Relaxation rate of a birth–death process with cooperatively repressed production

A count n = 0, 1, 2, … rises by one at rate b(n) = 16n²/(n² + 16) + 50/(n² + 1) (cooperative self-activation + cooperatively repressed production) and falls by one at rate d(n) = 2n + 0.25n(n − 1) (decay + pairwise competition). Bound the generator's gap Δ, with no cut-off on n.

Bounds are rounded outwards (lower ones down, upper ones up), and the constant B in Hardy's inequality is rounded up. Percentages come from the printed bounds.

For any observable f, the differences f(n+1) − f(n) decay under a tridiagonal matrix whose row n is −d(n), a(n) = b(n) + d(n+1), −b(n+1). Constants drop out, so its lowest level is Δ. A positive trial vector with successive ratios v(n) gives Chen's Barta-type bound Δ ≥ inf κ(n), κ = a(n) − d(n)/v(n−1) − b(n+1)v(n).
With v = 1, κ = (n⁹ + 8n⁸ + 56n⁷ + 266n⁶ + 41n⁵ + 414n⁴ + 6490n³ + 10508n² + 57504n + 28352)/[2(n² + 16)(n² + 2n + 2)(n² + 1)(n² + 2n + 17)], and runs 443/17, 15.2, 5.44, 3.32, 3.26, 3.75, 4.37, …. Its least value is at n = 4, so Δ ≥ 3.26.

From π(n+1)/π(n) = b(n)/d(n+1), the equilibrium π runs 0.00095, 0.0237, 0.1368, 0.2408, 0.2356, 0.1718, 0.1029, 0.0522, 0.0227, 0.0086, 0.0028, …, with median 4. Hardy's inequality gives Δ ≥ 1/(4B), where B is the largest product of a tail's probability and the resistance Σ1/(πb) between it and the median. From the unrounded π, the largest on each side are 0.402 × 0.386 for n ≤ 3 and 0.190 × 0.886 for n ≥ 6. So Δ ≥ 1/(4 × 0.169) ≥ 1.47.

To force κ ≥ x, take p(n) = b(n+1)v(n) from the pivots p(n) = a(n) − x − b(n)d(n)/p(n−1). Long values of b, d and a are shown to five digits, but used unrounded:
n | b | d | a | p at x = 4.2, rounded down | at 4.3, up
0 | 50 | 0 | 52 | 47.8 | 47.7
1 | 441/17 | 2 | 1035/34 | 25.15 | 25.06
2 | 13.2 | 4.5 | 20.7 | 14.13 | 14.03
3 | 10.76 | 7.5 | 21.76 | 11.84 | 11.71
4 | 186/17 | 11 | 441/17 | 11.57 | 11.37
5 | 6225/533 | 15 | 31.179 | 11.83 | 11.48
6 | 5978/481 | 19.5 | 36.928 | 12.24 | 11.52
7 | 849/65 | 24.5 | 2799/65 | 12.71 | 10.99
8 | 882/65 | 30 | 3222/65 | 13.34 | 8.229
9 | 13.971 | 36 | 56.471 | 14.56 | −8.947
10 | 14.288 | 42.5 | 63.788 | – | –
As p(9) ≥ b(10), continue with v = 1. Then κ(10 + j) − 4.2 is at least a ratio of polynomials with no negative coefficient, so Δ ≥ 4.2. The pivot −8.947 shows that a finite block has a level at or below 4.3, so Δ ≤ 4.3.

The same two tests, with x optimized:
pivots kept | tail v | Δ ≥ | Δ ≤ | width over the best upper bound | seconds
2 | 1 | 3.26 | 28.3 | 594% | 0.5
5 | 21/20 | 3.84 | 7.52 | 87% | 0.5
7 | 1 | 4.09 | 5.08 | 23% | 0.5
9 | 1 | 4.192 | 4.38 | 4.5% | 0.6
11 | 1 | 4.2146 | 4.235 | 0.48% | 0.6
14 | 1 | 4.21694 | 4.21720 | 0.0062% | 0.6
16 | 1 | 4.21696 | 4.21698 | <0.001% | 0.6

So 4.21696 ≤ Δ ≤ 4.21698, a width of under 0.001% of the upper bound. Hardy reaches 35% of that bound, and v = 1 reaches 77%. The test function n has ⟨b⟩/Var n ≈ 12.09/2.797, about 1.03 times that bound (uncertified).